Bounds on the lowest ²B₂ and ⁴B₂ levels of He₂H₂³⁺ (T shape, R = 1.5 bohr)

Three electrons move in the continuum around fixed nuclei: He(1), He(2) and H(2) are each a distance R from H(1), with He(1) and He(2) opposite and H(2) at right angles to them, where R = 1.5. In atomic units Ĥ = h₁ + h₂ + h₃ + 1/r₁₂ + 1/r₁₃ + 1/r₂₃, with h = −∇²/2 − 1/r_H(1) − 2/r_He(1) − 2/r_He(2) − 1/r_H(2). Energies omit the nuclear repulsion, 1/1.5 + 2·2/1.5 + 2·2/2.1213 + 4/3 ≈ 6.552. The point group is C2v, with H(1) at (0, 0, −0.25), He(1) at (0, 1.50, −0.25), He(2) at (0, −1.50, −0.25) and H(2) at (0, 0, 1.25). In each of the sectors ²B₂ (transforming like y) and ⁴B₂, the levels are E₀ ≤ E₁ ≤ …, with each multiplet counted once. Enclose E₀.

Bounds are rounded outwards (lower ones and ρ down, upper ones up). Percentage gaps come from the printed numbers.

The simplest bound unites the centres. With the hydrogen-like g_A = −∇²/2 − 6/r_A, h = (1/6)g_H(1) + (1/3)g_He(1) + (1/3)g_He(2) + (1/6)g_H(2), so dropping the repulsion and filling each g's shells gives at least −40.5 for doublets (1s² 2s) and −27 for quartets (1s 2s 2p). The states of h below −0.89 are counted by the eigenvalues above 1 of its Birman–Schwinger kernel. Expanding that in 2024 Sturmians, with a bound on the rest, shows that eigenvalue number 28 is at most 0.989, so there are only 27: 11×a₁ + 7×b₂ + 6×b₁ + 3×a₂. Gaussian orbitals |i⟩ approximate those, and 3×b₂ + 4×a₁ + 2×b₁ + a₂ more allow for correlation. Bounds on their residuals prove h ≥ Σ eᵢ|i⟩⟨i| − 0.89(1 − P), where P projects on all 37. These are the main ones used below, with their radius about the centre of charge, their mean inverse distance from each kind of centre (which shows where they sit) and their e:

orbital | √⟨r²⟩ | ⟨1/r_H(1)⟩ | ⟨1/r_He(1)⟩ | ⟨1/r_H(2)⟩ | e
1a₁ | 1.39 | 1.00 | 0.99 | 0.60 | −4.077
1b₂ | 1.63 | 0.70 | 1.21 | 0.49 | −3.790
2a₁ | 1.53 | 0.93 | 0.84 | 0.91 | −2.944
3a₁ | 1.66 | 0.93 | 0.58 | 0.82 | −2.523
1b₁ | 1.8 | 0.68 | 0.52 | 0.54 | −2.270
4a₁ | 2.4 | 0.58 | 0.47 | 0.46 | −1.858
2b₂ | 2.2 | 0.51 | 0.54 | 0.57 | −1.858
1a₂ | 2.3 | 0.50 | 0.52 | 0.42 | −1.759
5a₁ | 2.5 | 0.47 | 0.43 | 0.59 | −1.586

Without repulsion a configuration has its bare energy, the sum of its e. Bazley's projection restores part of the repulsion: by Cauchy–Schwarz, 1/r₁₂ is at least the operator that is (Q r₁₂ Q)⁻¹ on a set Q of orbital pairs and 0 elsewhere. One use of it is to split Ĥ into pairs, as half the sum of hᵢ + hⱼ + 2/rᵢⱼ. Each term is then above −7.064 (³B₂) as a triplet and −7.107 (¹A₁) as a singlet. That gives (3/4)(−7.064 − 7.107) ≥ −10.629 for doublets, which have on average 3/2 pairs of each kind, and (3/2)(−7.064) ≥ −10.596 for quartets, whose three pairs are all triplets. With the three projected repulsions kept together, a state with an electron outside P is only known to lie above the other two electrons' bound plus that electron's −0.89. That is a ceiling on the bounds, at −7.556 − 0.89 = −8.446 for doublets and −7.455 − 0.89 = −8.345 for quartets. With all pairs in Q, the sectors with the lowest bounds are:

sector | lowest configuration | bare | configurations | E₀ ≥
²B₂ | (1a₁)² 1b₂ | −4.077 − 4.077 − 3.790 = −11.944 | 4340 | −10.163
²A₁ | 1a₁ (1b₂)² | −4.077 − 3.790 − 3.790 = −11.657 | 4460 | −9.874
²B₁ | (1a₁)² 1b₁ | −4.077 − 4.077 − 2.270 = −10.424 | 4096 | −8.860
²A₂ | 1a₁ 1b₂ 1b₁ | −4.077 − 3.790 − 2.270 = −10.137 | 3976 | −8.729
⁴B₂ | 1a₁ 1b₂ 2a₁ | −4.077 − 3.790 − 2.944 = −10.811 | 1990 | −9.380
⁴A₂ | 1a₁ 1b₂ 1b₁ | −4.077 − 3.790 − 2.270 = −10.137 | 1916 | −8.783
⁴A₁ | 1a₁ 1b₂ 2b₂ | −4.077 − 3.790 − 1.858 = −9.725 | 1960 | −8.455
⁴B₁ | 1a₁ 1b₂ 1a₂ | −4.077 − 3.790 − 1.759 = −9.626 | 1904 | −8.366

The next bare energies in ²B₂ are 1a₁ 1b₂ 2a₁ at −10.811, 1a₁ 1b₂ 3a₁ at −10.390 and (1a₁)² 2b₂ at −10.012. The next bare energies in ⁴B₂ are 1a₁ 1b₂ 3a₁ at −10.390, 1a₁ 1b₂ 4a₁ at −9.725 and 1a₁ 1b₂ 5a₁ at −9.453. With Q limited to pairs of the lowest orbitals (45 s in all), the ceiling and the first two levels' bounds are:

orbitals | ²B₂ ceiling | E₀ ≥ | E₁ ≥ | ⁴B₂ ceiling | E₀ ≥ | E₁ ≥
2 | −8.476 | −10.426 | −10.301 | −8.371 | −10.426 | −10.005
3 | −8.471 | −10.261 | −9.994 | −8.360 | −9.994 | −9.466
4 | −8.463 | −10.249 | −9.432 | −8.355 | −9.465 | −9.324
6 | −8.456 | −10.237 | −9.425 | −8.353 | −9.460 | −9.054
9 | −8.456 | −10.220 | −9.237 | −8.350 | −9.434 | −9.047
13 | −8.455 | −10.215 | −9.211 | −8.349 | −9.419 | −9.011
27 | −8.452 | −10.203 | −9.197 | −8.348 | −9.408 | −9.000
32 | −8.450 | −10.191 | −9.174 | −8.347 | −9.390 | −8.985
37 | −8.446 | −10.163 | −9.155 | −8.345 | −9.380 | −8.973

For a normalized ψ of K symmetrized correlated Gaussians, λ = ⟨Ĥ⟩ is an upper bound and r = (Ĥ − λ)ψ is the residual. If λ < ρ ≤ E₁, then (Ĥ − E₀)(Ĥ − ρ) ≥ 0, which gives Temple's E₀ ≥ λ − ‖r‖²/(ρ − λ). Even with half its kinetic energy, h is certified to stay above −6.9. So with T the electrons' kinetic energy and any s > 0, Ĥ + c ≥ (T + s)/2 for c = 20.7 + s/2. Dividing the product by Ĥ + c discounts the residual's short wavelengths, and gives the weighted bound E₀ ≥ λ − μ(ρ + c)/(ρ − λ) for a certified μ ≥ 2⟨r|(T + s)⁻¹|r⟩. Both norms are rounded up far enough to cover the rounding of λ.

²B₂ has ρ = −9.155, s = 5 and c = 23.2:

K | λ | ‖r‖² | μ | Temple's bound | weighted bound | seconds
4 | −9.918 | 8.45 | 0.215 | −21.0 | −13.876 | 0.3
8 | −10.009 | 7.21 | 0.124 | −18.46 | −12.049 | 0.6
16 | −10.061 | 4.86 | 0.0463 | −15.43 | −10.779 | 1.4
32 | −10.081 | 2.91 | 0.0183 | −13.23 | −10.359 | 4.5
64 | −10.0885 | 1.94 | 0.00550 | −12.17 | −10.1713 | 15
128 | −10.0906 | 0.975 | 0.00146 | −11.14 | −10.1126 | 58
256 | −10.09120 | 0.528 | 0.000378 | −10.656 | −10.09688 | 220

In the last row ρ − λ = 0.93620, so the weighted bound subtracts 0.000378·14.045/0.93620 ≤ 0.00568.

⁴B₂ has ρ = −8.973, s = 5 and c = 23.2:

K | λ | ‖r‖² | μ | Temple's bound | weighted bound | seconds
4 | −9.219 | 6.66 | 0.124 | −36.3 | −16.391 | 0.1
8 | −9.292 | 5.31 | 0.0735 | −26.0 | −12.571 | 0.4
16 | −9.329 | 3.69 | 0.0296 | −19.7 | −10.512 | 1.2
32 | −9.341 | 2.42 | 0.0103 | −15.92 | −9.740 | 3.9
64 | −9.3459 | 1.28 | 0.00264 | −12.78 | −9.4467 | 17
128 | −9.3470 | 0.663 | 0.000675 | −11.12 | −9.3727 | 57
256 | −9.34725 | 0.320 | 0.000144 | −10.203 | −9.35273 | 250

In the last row ρ − λ = 0.37425, so the weighted bound subtracts 0.000144·14.227/0.37425 ≤ 0.00548.

Here are the lower bounds together. In brackets is each one's gap to the best upper bound, relative to the ionization energy (the ion's ground energy, from a separate trial function, less this level's upper bound: −7.536 + 10.091 = 2.555 for ²B₂) and the mean electron repulsion (1.395 for ⁴B₂).

method | ²B₂ | ⁴B₂
united centres | −40.5 (1190%) | −27 (1265%)
bare | −11.944 (73%) | −10.811 (105%)
pairs | −10.629 (21%) | −10.596 (90%)
Bazley, 37 orbitals | −10.163 (2.8%) | −9.380 (2.3%)
Temple | −10.656 (22%) | −10.203 (61%)
weighted | −10.09688 (0.22%) | −9.35273 (0.39%)
E₀ ∈ | [−10.09688, −10.09120] | [−9.35273, −9.34725]

⁴B₂ − ²B₂ is in [0.73847, 0.74963], and the first row whose bound on ⁴B₂ proves that order is "Bazley, 37 orbitals". Adding at least 6.552 for the centres puts ²B₂ above −3.545, at least 1.302 above separated ground-state He + He⁺ + H⁺ + H⁺ (at most −(2 − 5/16)² − 2 ≤ −4.847, by a screened 1s² trial function). Adding at least 6.552 for the centres puts ⁴B₂ above −2.801, at least 1.699 above separated ground-state He⁺ + He⁺ + H + H⁺ (−2 − 2 − 1/2 = −4.5). The lowest doublet is ²B₂, as the same methods give ²A₁ ≥ −9.874, ²B₁ ≥ −8.860 and ²A₂ ≥ −8.729. The lowest quartet is ⁴B₂, as the same methods give ⁴A₂ ≥ −8.783, ⁴A₁ ≥ −8.455 and ⁴B₁ ≥ −8.366. The last trial functions have these means, which are not bounds (Σ runs over the electrons or their pairs, and equivalent centres are averaged):

state | kinetic energy | r₁₂ | Σ1/rᵢⱼ | Σ1/r_H(1) | Σ1/r_He(1) | Σ1/r_H(2)
²B₂ | 4.756 | 2.27 | 1.707 | 2.547 | 3.071 | 1.721
⁴B₂ | 5.570 | 2.46 | 1.395 | 2.397 | 2.956 | 2.092